Frustrating spins 1 on a 9-site fragment of the face-centred cubic lattice

All 9 sites have spin s = 1. H = Σ J Sᵢ·Sⱼ over 13 bonds:
J = 1 on 1–3, 2–3, 3–8, 4–5, 4–7, 5–6, 5–8, 7–8, 7–9
J = x on 1–2, 3–5, 3–7, 5–7
As x rises from 0, bound the first point x* at which the ground state's total spin changes.

Bounds are rounded outwards (lower ones down, upper ones up), and the intercepts and slopes of the states' lines are rounded up. Percentages come from the printed bounds.

Write H = A + xB. For x ≤ 0, Lieb–Mattis applies to the sublattices {1,2,4,6,8,9} and {3,5,7}, of spins 6×1 = 6 and 3×1 = 3, so S = 3. Let E be the lowest energy with S = 3, and F that of the other 9 sectors. Certified diagonalization (0.4 s) gives, at x = 0:
S | multiplets | energy ≥ | slope ⟨B⟩ ≤
0 | 232 | −10.175 | 2.198
1 | 603 | −10.823 | 2.243
2 | 750 | −11.259 | 2.726
3 | 672 | −11.675 | 3.227
4 | 468 | −9.597 | 3.449
5 | 258 | −7.060 | 3.661
6 | 111 | −4.032 | 3.792
The 3 sectors left out have energy ≥ −0.440.

Split B into solvable pieces, with S(…) summing spins:
  0.5 S(3,5,7)² ≥ 0
  S₁·S₂ ≥ −1×(1 + 1) = −2
Subtract the squares' s(s+1) terms, 1.5×2 = 3. So B ≥ −2 − 3 = −5. By Weyl, F ≥ −11.259 − 5x while E's state at x = 0 gives E ≤ −11.674 + 3.227x, so x* ≥ 0.415/8.227 ≥ 0.0504.

E and F are concave, so they lie above their chords and below their states' lines ⟨A⟩ + x⟨B⟩. The spin holds while one of E's lines is under F's chords, and has changed once one of F's lines is under E's chords. A coarse scan first finds the spin changed at x = 1, so start there.
x = 1: E ≥ −10.047 with line −6.465 − 3.58x, and F ≥ −10.737 (S = 2) with line −8.935 − 1.8x.
  −11.674 + 3.227x minus F's chord is −0.415 at 0 and 2.29 at 1, so x* ≥ 1×0.415/2.705 ≥ 0.15.
  −8.935 − 1.8x minus E's chord is 2.74 at 0 and −0.688 at 1, so x* ≤ 1×2.74/3.428 ≤ 0.80.
x = 0.5: E ≥ −10.268 with line −11.395 + 2.255x, and F ≥ −10.239 (S = 2) with line −10.236 − 0.003x.
  [0, 0.5] is safe: at worst, at 0.5, −10.267 < −10.239.
  −11.395 + 2.255x minus F's chord is −0.0285 at 0.5 and 1.597 at 1, so x* ≥ 0.5 + 0.5×0.0285/1.6255 ≥ 0.508.
  −10.236 − 0.003x minus E's chord is 0.0305 at 0.5 and −0.192 at 1, so x* ≤ 0.5 + 0.5×0.0305/0.2225 ≤ 0.569.
x = 0.6: E ≥ −10.058 with line −11.229 + 1.953x, and F ≥ −10.26 (S = 2) with line −10.005 − 0.423x.
  −11.395 + 2.255x minus F's chord is −0.0285 at 0.5 and 0.218 at 0.6, so x* ≥ 0.5 + 0.1×0.0285/0.2465 ≥ 0.5115.
  −10.236 − 0.003x minus E's chord is 0.0305 at 0.5 and −0.1798 at 0.6, so x* ≤ 0.5 + 0.1×0.0305/0.2103 ≤ 0.5146.
x = 0.513: E ≥ −10.239 with line −11.3764 + 2.2174x, and F ≥ −10.2388 (S = 2) with line −10.2098 − 0.0562x.
  [0.5, 0.513] is safe: at worst, at 0.513, −10.23887 < −10.23880.
  −11.3764 + 2.2174x minus F's chord is −0.0000738 at 0.513 and 0.21404 at 0.6, so x* ≥ 0.513 + 0.087×0.0000738/0.2141138 ≥ 0.5130.
  −10.2098 − 0.0562x minus E's chord is 0.0003694 at 0.513 and −0.18552 at 0.6, so x* ≤ 0.513 + 0.087×0.0003694/0.1858894 ≤ 0.5132.

So 0.5130 ≤ x* ≤ 0.5132. The width is 0.039% of the lower end, and Weyl's bound reached 9.8% of that end. To first order in x, S = 2 would cross at (−11.259 + 11.675)/(3.227 − 2.726) ≈ 0.830. Classical spins start to cant near 0.333. Further diagonalization finds a ground state with S = 2 at x = 0.515 and 1; S = 3 at x = 1.5, 2, 3 and 5; S = 1 at x = 10.